Gap of an XYZ ferromagnet at its factorizing field on the square bilayer

Spins ½ sit on the square bilayer (each site has 4 in-plane bonds and 1 interlayer bond). H sums a term h over the bonds: P + Q on in-plane bonds and (1/2)P + (1/2)Q on interlayer bonds, where P projects on |↑↑⟩ − 2|↓↓⟩ and Q on the singlet. Bound the least nonzero level Δ in the limit of large tori.

All bounds are rounded outwards (lower ones down, upper ones up). The percentage width comes from the printed bounds.

In Pauli matrices, h = 1/2 − (9/20)XX′ − (1/20)YY′ − (3/20)(Z + Z′) on in-plane bonds and h = 1/4 − (9/40)XX′ − (1/40)YY′ − (3/40)(Z + Z′) on interlayer bonds. The two uniform products of |↑⟩ ± (√2/2)|↓⟩ have zero energy, and overlap by 1/3 per site. This H also governs the second moments of a random circuit of Haar gates on sites of dimension 3.

Upper bounds. Call one ground state's spin 0 and the orthogonal spin 1. Then h on in-plane bonds gives 01 the energy 9/10 and 11 the energy 1/5, with amplitude −1/10 for 01 ↔ 10 and −√2/5 for 01 ↔ 11; h on interlayer bonds gives 01 the energy 9/20 and 11 the energy 1/10, with amplitude −1/20 for 01 ↔ 10 and −√2/10 for 01 ↔ 11. Waves of a few flips become orthogonal to both ground states on large tori. One flip spread evenly over all sites costs 4 × 4/5 + 1 × 2/5 = 18/5. The normalized uniform waves of one flip, two on in-plane bonds and two on interlayer bonds have the matrix [[18/5,−4/5,−1/5], [−4/5,13/2,0], [−1/5,0,73/10]], whose lowest level gives Δ ≤ 3.39. Bloch waves of all configurations within 1, 2 moves of one flip (7, 39 per cell, 0.05 s) give 3.39, 3.37, and 92.1% of the best one's weight is on single flips. Allowing up to 4 moves gains nothing in the first 3 digits.

Lower bounds come from H² ≥ γH. In H², products of disjoint bonds are ≥ 0, and adjacent ones obey {h,h′} ≥ −c(h + h′), with c set by the worse parity sector of three spins:
in-plane then in-plane, on ↑↑↑, ↓↓↑, ↓↑↓, ↑↓↓: h + h′ = [[4,−4,0,−4], [−4,13,−5,0], [0,−5,10,−5], [−4,0,−5,13]]/10, {h,h′} = [[8,−28,40,−28], [−28,80,−65,41], [40,−65,50,−65], [−28,41,−65,80]]/100, c = 3/10
in-plane then interlayer, on ↑↑↑, ↓↓↑, ↓↑↓, ↑↓↓: h + h′ = [[6,−8,0,−4], [−8,21,−5,0], [0,−5,15,−10], [−4,0,−10,18]]/20, {h,h′} = [[8,−28,40,−28], [−28,80,−65,41], [40,−65,50,−65], [−28,41,−65,80]]/200, c = 3√2/20 ≤ 0.213
Also h² = h on in-plane bonds and h² = (1/2)h on interlayer bonds. So the weakest bonds, the in-plane ones, are left with γ = 1 − 6 × 0.3 − 2 × 0.213 ≈ −1.2, which proves nothing.

Knabe's argument squares the star of bonds at each site, which counts each adjacent pair once and each h² twice. The star of 5 has gap ≥ 0.442. Then the weakest bonds, the in-plane ones, are left with γ = 0.442 + 0.442 − 1 ≈ −0.12, which proves nothing.
The squares of bonds have gap (10 − 3√2)/5 ≥ 1.151 or (15 − √61)/10 ≥ 0.718. Square each instead, correct the count of h², and pay c for the adjacent pairs left over. Then the weakest bonds, the in-plane ones, are left with γ = 2 × 1.151 + 1 × 0.718 − 2 − 2 × 0.3, and Δ ≥ 0.42.

A semidefinite program instead splits H² − γH, sharing out its nearby products and each P and Q among clusters so that every cluster's operator is ≥ 0:
clusters added | shapes so far | unknown weights | Δ ≥ | seconds
three connected sites | 3 | 8 | fails (≈ −1.2) | 0.02
a site with its neighbours and all their mutual bonds | 4 | 15 | 0.369 | 0.06
loops of 4 sites | 6 | 26 | 1.20 | 0.09
all connected sets of 4 | 16 | 95 | 1.20 | 0.2
all connected sets of 5 | 51 | 533 | 1.56 | 1
two loops with a common bond, up to 7 sites | 55 | 598 | 2.49 | 1
Without the products of disjoint bonds, the last row would give 0.373.

So 2.49 ≤ Δ ≤ 3.37, a width of 26% of the upper bound.